Casimir bounds for a Heisenberg magnet in a field on a graph of five sites and six bonds

Site i has spin sᵢ and spin vector Sᵢ (ħ = 1). Enclose the lowest eigenvalue E₀ of
  H = S₁·S₂ + S₁·S₃ + 2S₂·S₃ + 2S₂·S₄ + 2S₃·S₄ + S₄·S₅ − 4Σᵢ Sᵢᶻ, with spin 3/2 on sites 1 and 4; 1 on sites 2 and 3; 2 on site 5

Bounds are rounded outwards (lower ones down, upper ones up). Percentages come from the rounded numbers as printed.

Giving each term its own lowest eigenvalue, E₀ ≥ −103/2. Larger blocks can do better, and the addition of angular momenta solves some of them.

If the spins of two groups of sites add up to p ≥ q, the scalar product of their spin vectors is at least −q(p + 1). Two groups of sites whose spins add up to p and q have, at total spin S, a scalar product of at least [S(S+1) − p(p+1) − q(q+1)]/2. When a block's field μ equals one of its allowed values of S, S(S+1)/2 − μS is least there. Allowing single bonds to take shares of the field, write H as the sum of the left sides in
  (1/2)(−S₅ᶻ) ≥ −1
  (1/4)[S₁·S₂ − (3/2)(S₁ + S₂)ᶻ] ≥ (1/4)[(15/4 − 15/4 − 2)/2 − 9/4] = −13/16
  (3/4)[S₁·S₂ − (5/2)(S₁ + S₂)ᶻ] ≥ (3/4)[(35/4 − 15/4 − 2)/2 − 25/4] = −57/16
  (3/4)[S₁·S₃ − (3/2)(S₁ + S₃)ᶻ] ≥ (3/4)[(15/4 − 15/4 − 2)/2 − 9/4] = −39/16
  (1/4)[S₁·S₃ − (5/2)(S₁ + S₃)ᶻ] ≥ (1/4)[(35/4 − 15/4 − 2)/2 − 25/4] = −19/16
  (1/4)S₂·S₃ ≥ −(1/4)·1·2 = −1/2
  (7/4)[S₂·S₃ − (S₂ + S₃)ᶻ] ≥ (7/4)[(2 − 2·2)/2 − 1] = −7/2
  2S₂·S₄ ≥ −2·1·(5/2) = −5
  (5/3)S₃·S₄ ≥ −(5/3)·1·(5/2) = −25/6
  (1/3)[S₃·S₄ − (3/2)(S₃ + S₄)ᶻ] ≥ (1/3)[(15/4 − 2 − 15/4)/2 − 9/4] = −13/12
  S₄·S₅ − (7/2)(S₄ + S₅)ᶻ ≥ (63/4 − 15/4 − 6)/2 − 49/4 = −37/4
The shared terms add up: −1/2 − 1·(7/2) = −4 for S₅ᶻ; 1/4 + 3/4 = 1 for S₁·S₂; −(1/4)·(3/2) − (3/4)·(5/2) − (3/4)·(3/2) − (1/4)·(5/2) = −4 for S₁ᶻ; −(1/4)·(3/2) − (3/4)·(5/2) − 7/4 = −4 for S₂ᶻ; 3/4 + 1/4 = 1 for S₁·S₃; −(3/4)·(3/2) − (1/4)·(5/2) − 7/4 − (1/3)·(3/2) = −4 for S₃ᶻ; 1/4 + 7/4 = 2 for S₂·S₃; 5/3 + 1/3 = 2 for S₃·S₄; −(1/3)·(3/2) − 1·(7/2) = −4 for S₄ᶻ. So E₀ ≥ −65/2 = −32.5.

Allowing stars (a site with some of its neighbours), write H as the sum of the left sides in
  (3/2)(−S₅ᶻ) ≥ −3
  (7/9)[S₁·S₂ − (3/2)(S₁ + S₂)ᶻ] ≥ (7/9)[(15/4 − 15/4 − 2)/2 − 9/4] = −91/36
  (2/9)[S₁·S₂ − (5/2)(S₁ + S₂)ᶻ] ≥ (2/9)[(35/4 − 15/4 − 2)/2 − 25/4] = −19/18
  (2/9)[S₁·S₃ − (3/2)(S₁ + S₃)ᶻ] ≥ (2/9)[(15/4 − 15/4 − 2)/2 − 9/4] = −13/18
  (7/9)[S₁·S₃ − (5/2)(S₁ + S₃)ᶻ] ≥ (7/9)[(35/4 − 15/4 − 2)/2 − 25/4] = −133/36
  (2/9)[S₂·S₃ − (S₂ + S₃)ᶻ] ≥ (2/9)[(2 − 2·2)/2 − 1] = −4/9
  (7/9)[S₄·S₅ − (5/2)(S₄ + S₅)ᶻ] ≥ (7/9)[(35/4 − 15/4 − 6)/2 − 25/4] = −21/4
  (7/9)S₂·(S₃ + S₄) ≥ −(7/9)·1·(7/2) = −49/18
  S₃·(S₂ + S₄) ≥ −1·(7/2) = −7/2
  S₄·(S₂ + S₃) − (3/2)(S₂ + S₃ + S₄)ᶻ ≥ (15/4 − 15/4 − 6)/2 − 9/4 = −21/4
  (2/9)[S₄·(S₂ + S₅) − (5/2)(S₂ + S₄ + S₅)ᶻ] ≥ (2/9)[(35/4 − 15/4 − 12)/2 − 25/4] = −13/6
Here −3/2 − (7/9)·(5/2) − (2/9)·(5/2) = −4 for S₅ᶻ; 7/9 + 2/9 = 1 for S₁·S₂, S₄·S₅; −(7/9)·(3/2) − (2/9)·(5/2) − (2/9)·(3/2) − (7/9)·(5/2) = −4 for S₁ᶻ; −(7/9)·(3/2) − (2/9)·(5/2) − 2/9 − 1·(3/2) − (2/9)·(5/2) = −4 for S₂ᶻ; 2/9 + 7/9 = 1 for S₁·S₃; −(2/9)·(3/2) − (7/9)·(5/2) − 2/9 − 1·(3/2) = −4 for S₃ᶻ; 2/9 + 7/9 + 1 = 2 for S₂·S₃; −(7/9)·(5/2) − 1·(3/2) − (2/9)·(5/2) = −4 for S₄ᶻ; 7/9 + 1 + 2/9 = 2 for S₂·S₄; 1 + 1 = 2 for S₃·S₄. So E₀ ≥ −91/3 ≥ −30.3334.

Over all pairs of a group with total spin S, Σ Sᵢ·Sⱼ = [S(S+1) − Σ sᵢ(sᵢ+1)]/2. Allowing fully connected groups, write H as the sum of the left sides in
  (3/2)(−S₅ᶻ) ≥ −3
  (1/3)[S₁·S₂ − (3/2)(S₁ + S₂)ᶻ] ≥ (1/3)[(15/4 − 15/4 − 2)/2 − 9/4] = −13/12
  (8/15)[S₁·S₂ − (5/2)(S₁ + S₂)ᶻ] ≥ (8/15)[(35/4 − 15/4 − 2)/2 − 25/4] = −38/15
  (1/3)[S₁·S₃ − (3/2)(S₁ + S₃)ᶻ] ≥ −13/12
  (8/15)[S₁·S₃ − (5/2)(S₁ + S₃)ᶻ] ≥ −38/15
  (11/15)[S₄·S₅ − (5/2)(S₄ + S₅)ᶻ] ≥ (11/15)[(35/4 − 15/4 − 6)/2 − 25/4] = −99/20
  (2/15)[S₄·(S₂ + S₅) − (5/2)(S₂ + S₄ + S₅)ᶻ] ≥ (2/15)[(35/4 − 15/4 − 12)/2 − 25/4] = −13/10
  (2/15)[S₄·(S₃ + S₅) − (5/2)(S₃ + S₄ + S₅)ᶻ] ≥ −13/10
  (2/15)[S₁·S₂ + S₁·S₃ + S₂·S₃ − (5/2)(S₁ + S₂ + S₃)ᶻ] ≥ (2/15)[(35/4 − 15/4 − 2·2)/2 − 25/4] = −23/30
  (13/15)[S₂·S₃ + S₂·S₄ + S₃·S₄] ≥ (13/15)(3/4 − 2·2 − 15/4)/2 = −91/30
  S₂·S₃ + S₂·S₄ + S₃·S₄ − (3/2)(S₂ + S₃ + S₄)ᶻ ≥ (15/4 − 2·2 − 15/4)/2 − 9/4 = −17/4
Here −3/2 − (11/15)·(5/2) − (2/15)·(5/2) − (2/15)·(5/2) = −4 for S₅ᶻ; 1/3 + 8/15 + 2/15 = 1 for S₁·S₂, S₁·S₃; −(1/3)·(3/2) − (8/15)·(5/2) − (1/3)·(3/2) − (8/15)·(5/2) − (2/15)·(5/2) = −4 for S₁ᶻ; −(1/3)·(3/2) − (8/15)·(5/2) − (2/15)·(5/2) − (2/15)·(5/2) − 1·(3/2) = −4 for S₂ᶻ, S₃ᶻ; 11/15 + 2/15 + 2/15 = 1 for S₄·S₅; −(11/15)·(5/2) − (2/15)·(5/2) − (2/15)·(5/2) − 1·(3/2) = −4 for S₄ᶻ; 2/15 + 13/15 + 1 = 2 for S₂·S₄, S₃·S₄, S₂·S₃. So E₀ ≥ −155/6 ≥ −25.8334. Allowing bipartite blocks (two groups with every bond between them) gains nothing.

For an upper bound, take the state with
  S₄ and S₂ + S₃ + S₅ (spin 4) coupled to spin 5/2 up, with scalar product −15/2 and ⟨S₂ᶻ⟩ = ⟨S₃ᶻ⟩ = 25/28, ⟨S₄ᶻ⟩ = −15/14, ⟨S₅ᶻ⟩ = 25/14
  S₁ᶻ = 3/2
In a group of sites at its largest spin p, Sᵢ acts as sᵢ/p times the group's spin, and an inner bond gives sᵢsⱼ. The moments follow from a rule: if spins p and q are coupled to total spin S with Sᶻ = S, the first has the mean z component [S(S+1) + p(p+1) − q(q+1)]/(2S + 2). A bond between separate factors of the state gives ⟨Sᵢᶻ⟩⟨Sⱼᶻ⟩. This gives ⟨H⟩ = (3/2)·(25/28) + (3/2)·(25/28) + 2 + 2·(−15/8) + 2·(−15/8) − 15/4 − 4·4 = −158/7 ≤ −22.5714.

Hence −25.8334 ≤ E₀ ≤ −22.5714, a gap of 14% of the trial energy's depth below the spectrum's mean (at 0). Numerically (uncertified) E₀ ≈ −23.7078, so the lower bound has 65% of the slack.